Weighted clusters for the spin-1/2 Heisenberg model in a field on the frustrated bilayer square lattice, J = (1, 0.8, 0.5), h = 1.5

Spins 1/2 sit on the infinite frustrated bilayer square lattice. Its 2D cell has two sites (A1, A2), and A1(1,0) is A1 shifted by (1,0) cells. Each cell's nine bonds form three symmetry classes:
class 1, J₁ = 1: A1–A1(1,0), A1–A1(0,1), A2–A2(1,0), A2–A2(0,1) (in a layer, making separate nets)
class 2, J₂ = 0.8: A1–A2 (rungs, making dimers)
class 3, J₃ = 0.5: A1–A2(1,0), A1–A2(−1,0), A1–A2(0,1), A1–A2(0,−1) (diagonals between the layers, making separate nets)
H = Σ J Sᵢ·Sⱼ − h Σ Sᶻᵢ counts each bond once, with h = 1.5 and ħ = 1. Bound the ground-state energy per site, e.

Bounds are rounded outwards (lower ones down, upper ones up), and a tiny safety margin can shift even round values. Unless stated otherwise, gaps and percentages come from the printed numbers.

Let c₁, c₂, c₃ be the means of ⟨S·S⟩ over each class and m that of ⟨Sᶻ⟩ over the sites. Then e = 2c₁ + 0.4 c₂ + c₃ − 1.5 m. Let each bond take the field (15/68)|J| from each end. One bond splits by its total Sᶻ, with levels −0.75, 0.25, 1/34, 8/17 in class 1; −0.6, 0.2, 2/85, 32/85 in class 2; −0.375, 0.125, 1/68, 4/17 in class 3. Term by term, e ≥ −2 × 0.75 − (1/2) × 0.6 − 2 × 0.375 = −2.5500.

Any state bounds e from above. These repeat a unit along the given cell vectors, perhaps with commuting or disjoint gates on top, so that interval arithmetic can evaluate them on the infinite lattice.
optimized unit | repeated by | e ≤
four unentangled spins | (1,1) (1,−1) | −0.7437
four spins with 18 commuting gates exp(−iθSᶻSᶻ), one a bond, in local axes | (1,1) (1,−1) | −0.8467
one 16-site cluster | (2,−2) (1,3) | −0.8158
one 16-site cluster joined by four 4-site gates | (2,2) (2,−2) | −0.8555

For Anderson's cluster bound, spread one cell's total couplings, 4 for c₁, 0.8 for c₂, 2 for c₃ and −3 for m, over the matching terms in a cluster, to make an operator W. Averaged over its symmetry copies, ⟨W⟩ = 2e in the ground state, so e ≥ λ/2 for its lowest eigenvalue λ. The weights can be tuned, and other terms added with weights that cancel over equivalent places, since neither changes that average. These are six of 50 clusters tried with tuned weights, each the best trade-off of bound and simplicity in its size range, except III, picked as a weaker contrast:
I, a class-1 square with one of its 20 neighbours: A1, A1(1,0), A1(1,1), A1(0,1), A2(0,1)
II, a triangle with four of its 13 neighbours: A1, A2, A2(1,0), A2(0,1), A2(0,−1), A1(0,1), A1(0,−1)
III, a class-1 square with four of its 20 neighbours: A1, A1(1,0), A1(1,1), A1(0,1), A2, A2(1,0), A2(0,1), A2(1,1)
IV, A1 with eight of its nine neighbours: A1, A1(1,0), A1(−1,0), A1(0,1), A1(0,−1), A2(1,0), A2(−1,0), A2(0,1), A2(0,−1)
V, a square with eight of its 20 neighbours: A1, A1(1,0), A1(1,1), A2(0,1), A1(0,1), A2(1,0), A2, A2(1,1), A1(−1,1), A1(0,2), A2(−1,1), A2(0,2)
VI, A1 with its nine neighbours and four further sites: A1, A2, A1(1,0), A1(−1,0), A1(0,1), A1(0,−1), A2(1,0), A2(−1,0), A2(0,1), A2(0,−1), A1(1,1), A1(1,−1), A1(−1,1), A1(−1,−1)

The table has certified lower bounds on e, with the number of free weights in brackets. The gap is from a row's best bound to the best trial state's energy, relative to that energy's magnitude, 0.8555.
cluster | sites | bonds by class | equal weights | tuned weights | added pair terms | added three-site terms | gap | seconds
I | 5 | 4+1+2 | −1.3001 | −1.2149 (4) | −1.2028 (8) | −1.1985 (15) | 40% | 0.2
II | 7 | 5+3+5 | −1.3162 | −1.0311 (9) | −1.0225 (21) | −1.0179 (57) | 19% | 0.8
III | 8 | 8+4+8 | −1.0766 | none free | none free | none free | 26% | 0.6
IV | 9 | 4+4+4 | −1.4456 | −0.9420 (2) | −0.9418 (6) | −0.9417 (24) | 10% | 2
V | 12 | 12+6+12 | −1.1600 | −0.9361 (10) | −0.9269 (36) | −0.9138 (180)* | 6.8% | 56
VI | 14 | 16+5+16 | −1.0280 | −0.9310 (9) | −0.9204 (29) | not run | 7.6% | 15
A * marks a search that stopped early. On V, tuned weights close 74% of the gap from −1.1600, added pair terms 3.0% and added three-site terms 4.3%. The 7 sites of II beat the 8 of III by 0.0587.

Number the sites of V from 1 to 12. Each row's terms share its weight evenly.
for | terms | equal weight | mean in a ground state of that W | tuned weight
c₁ | 1–2, 2–3, 6–7, 6–8 | 4/3 | −0.447 | 0.11
c₁ | 1–5, 3–5, 4–7, 4–8 | 4/3 | −0.324 | 1.97
c₁ | 4–11, 4–12, 5–9, 5–10 | 4/3 | −0.362 | 1.92
c₂ | 1–7, 3–8 | 4/15 | 0.220 | 0.5
c₂ | 2–6 | 2/15 | 0.203 | 0.03
c₂ | 4–5 | 2/15 | 0.218 | −0.26
c₂ | 9–11, 10–12 | 4/15 | 0.240 | 0.53
c₃ | 1–4, 3–4, 5–7, 5–8 | 2/3 | −0.236 | 0.99
c₃ | 1–6, 2–7, 2–8, 3–6 | 2/3 | −0.249 | 0.05
c₃ | 4–9, 4–10, 5–11, 5–12 | 2/3 | −0.247 | 0.96
m | 1, 3, 7, 8 | −1 | 0.345 | −0.72
m | 2, 6 | −0.5 | −0.263 | −0.05
m | 4, 5 | −0.5 | −0.320 | −1.6
m | 9, 10, 11, 12 | −1 | 0.447 | −0.63
Equal weights let m be −0.320 on site 4 but 0.447 on the equivalent site 9. Tuning gives these two terms the weights −0.80 and −0.16, and both means become 0.102 in a mixture of the tuned W's lowest states. For total Sᶻ = −1, 0, 1, 2, 3, W's lowest levels are −1.8404, −1.8705, −1.8722, −1.8718, −1.8493, and no other sector goes below the least of them. With these rounded weights, interval Cholesky factorization proves W ≥ −1.8722, so e ≥ −0.9361.

That optimum still tells apart operators that the lattice makes equivalent. Added terms equalize the sets (a), (b) and (c) in turn, each the best of up to four tried, using nine of the 26 further free weights.
set | added terms | mean just before its turn | weight
(a) | SˣSˣ + SʸSʸ on 1–7, 3–8 | 0.225 | 0.057
(a) | SˣSˣ + SʸSʸ on 2–6 | 0.214 | 0.055
(a) | SˣSˣ + SʸSʸ on 4–5 | 0.189 | −0.175
(a) | SˣSˣ + SʸSʸ on 9–11, 10–12 | 0.233 | 0.063
(b) | SˣSˣ + SʸSʸ on 1–3, 7–8 | 0.233 | 0.061
(b) | SˣSˣ + SʸSʸ on 1–9, 3–10, 7–11, 8–12 | 0.236 | 0.112
(b) | SˣSˣ + SʸSʸ on 2–5, 4–6 | 0.199 | −0.241
(b) | SˣSˣ + SʸSʸ on 9–10, 11–12 | 0.242 | 0.068
(c) | SˣSˣ + SʸSʸ on 1–8, 3–7 | 0.202 | 0.02
(c) | SˣSˣ + SʸSʸ on 1–11, 3–12, 7–9, 8–10 | 0.205 | 0.057
(c) | SˣSˣ + SʸSʸ on 2–4, 5–6 | 0.184 | −0.108
(c) | SˣSˣ + SʸSʸ on 9–12, 10–11 | 0.208 | 0.031
The 14 earlier weights are now 0.072, 1.977, 1.951, 0.404, −0.005, −0.008, 0.409, 1.002, 0.013, 0.985, −0.655, −0.037, −1.71, −0.598. With this rounding, W ≥ −1.8558, so e ≥ −0.9279, a gain of 0.0082. With unrounded weights, the three steps bring 66%, 27% and 6% of the gain (99% in all, owing to rounding). The table's −0.9269 comes from a separate certificate, with all 36 free weights tuned to seven decimals.

The best lower bound is the table's entry for V with added three-site terms, whose certificate isn't printed. So −0.9138 ≤ e ≤ −0.8555, which is 0.1118 to 0.1701 below the unentangled state's −0.7437. Diagonalizing 16 sites with periods (2,2) (2,−2) gives an uncertified −0.9023.
uncertified mean | optimum of cluster V | best trial state | difference × coefficient in e
c₁ | −0.3132 | −0.2901 | 0.0462
c₂ | 0.2307 | 0.2225 | −0.0033
c₃ | −0.2366 | −0.2076 | 0.0290
m | 0.0951 | 0.1045 | −0.0141
The last column adds up to 0.0578, which differs from cluster V's gap of 0.0583 as its optimum's means are only approximate.

Retuning cluster V, without added terms, at other values of h gives these bounds, beside its uncertified means:
h | e ≥ | c₁ | c₂ | c₃ | m
0 | −0.8575 | −0.35 | 0.23 | −0.26 | 0.00
0.5 | −0.8663 | −0.34 | 0.23 | −0.26 | 0.04
1 | −0.8928 | −0.33 | 0.23 | −0.25 | 0.07
2 | −0.9967 | −0.29 | 0.23 | −0.21 | 0.14
2.5 | −1.0764 | −0.27 | 0.23 | −0.20 | 0.17
3.5 | −1.2875 | −0.19 | 0.24 | −0.13 | 0.25
Used as a trial state at another h, the original ground state has energy e + (−m)(h − 1.5), which can't be below that row's bound. Since e ≤ −0.8555, h = 3.5 gives m ≤ (−1.2875 + 0.8555)/(−2) ≤ 0.216 and h = 0 gives m ≥ (−0.8575 + 0.8555)/1.5 ≥ −0.002.